Bounds without integrals for a linear-plus-quadratic potential in three dimensions

(a) A particle in three dimensions has H = −∇² + V with V = 2r² − 2r (ħ²/2m = 1). E₀ is its lowest energy with angular momentum ℓ = 1. Enclose E₀ between the extremes of local energies.
(b) As in (a), with V = 4r² − 2r.
(c) As in (a), with V = 9r² − 2r.

Bounds are rounded outwards (lower ones down, upper ones up). Gaps and percentages come from the rounded numbers as printed.

(a) Writing ψ = rYf(r), with Y a spherical harmonic, makes f a radial function in 5 dimensions, with ∇²f = f″ + 4f′/r and weight r⁴.

The positive function φ = exp(−∫W dr) has the local energy U = Hφ/φ = V + div W − W², where div W = W′ + 4W/r. Barta's inequality gives E₀ ≥ inf U. If φ has finite energy, its energy is an average of U, so E₀ ≤ sup U too.

With W = ar, U = (2 − a²)r² − 2r + 5a, and inf U is largest near a = 1.15. For W = 7r/6,
  div W = 35/6 and W² = 49r²/36
  U = 23r²/36 − 2r + 35/6
  U − 64/15 = 23r²/36 − 2r + 47/30 = (23/36)(r − 36/23)² + 1/690 ≥ 0
so E₀ ≥ 64/15 > 4.26.

The same form can make sup U small instead. For W = 3r/2,
  div W = 15/2 and W² = 9r²/4
  U = −r²/4 − 2r + 15/2
  15/2 − U = r²/4 + 2r ≥ 0
so E₀ ≤ 15/2 = 7.5. Here φ = e^(−3r²/4) decays.

So 4.26 ≤ E₀ ≤ 7.50, a gap of 66% of the height above the bottom of the well (4.91). Numerically (uncertified) E₀ ≈ 4.413. On the same scale the lower bound misses it by 3.1%, and the upper by 63%.

(b) With W = ar, U = (4 − a²)r² − 2r + 5a, and inf U is largest near a = 1.78. For W = 7r/4,
  div W = 35/4 and W² = 49r²/16
  U = 15r²/16 − 2r + 35/4
  U − 461/60 = 15r²/16 − 2r + 16/15 = (15/16)(r − 16/15)² ≥ 0
so E₀ ≥ 461/60 > 7.68.

The same form can make sup U small instead. For W = 2r,
  div W = 10 and W² = 4r²
  U = 10 − 2r
  10 − U = 2r ≥ 0
so E₀ ≤ 10. Here φ = e^(−r²) decays.

So 7.68 ≤ E₀ ≤ 10.00, a gap of 29% of the height above the bottom of the well (8.06). Numerically (uncertified) E₀ ≈ 7.811. On the same scale the lower bound misses it by 1.6%, and the upper by 27%.

(c) With W = ar, U = (9 − a²)r² − 2r + 5a, and inf U is largest near a = 2.82. For W = 14r/5,
  div W = 14 and W² = 196r²/25
  U = 29r²/25 − 2r + 14
  U − 381/29 = 29r²/25 − 2r + 25/29 = (29/25)(r − 25/29)² ≥ 0
so E₀ ≥ 381/29 > 13.13.

The same form can make sup U small instead. For W = 3r,
  div W = 15 and W² = 9r²
  U = 15 − 2r
  15 − U = 2r ≥ 0
so E₀ ≤ 15. Here φ = e^(−3r²/2) decays.

So 13.13 ≤ E₀ ≤ 15.00, a gap of 14% of the height above the bottom of the well (13.3). Numerically (uncertified) E₀ ≈ 13.236. On the same scale the lower bound misses it by 0.80%, and the upper by 13%.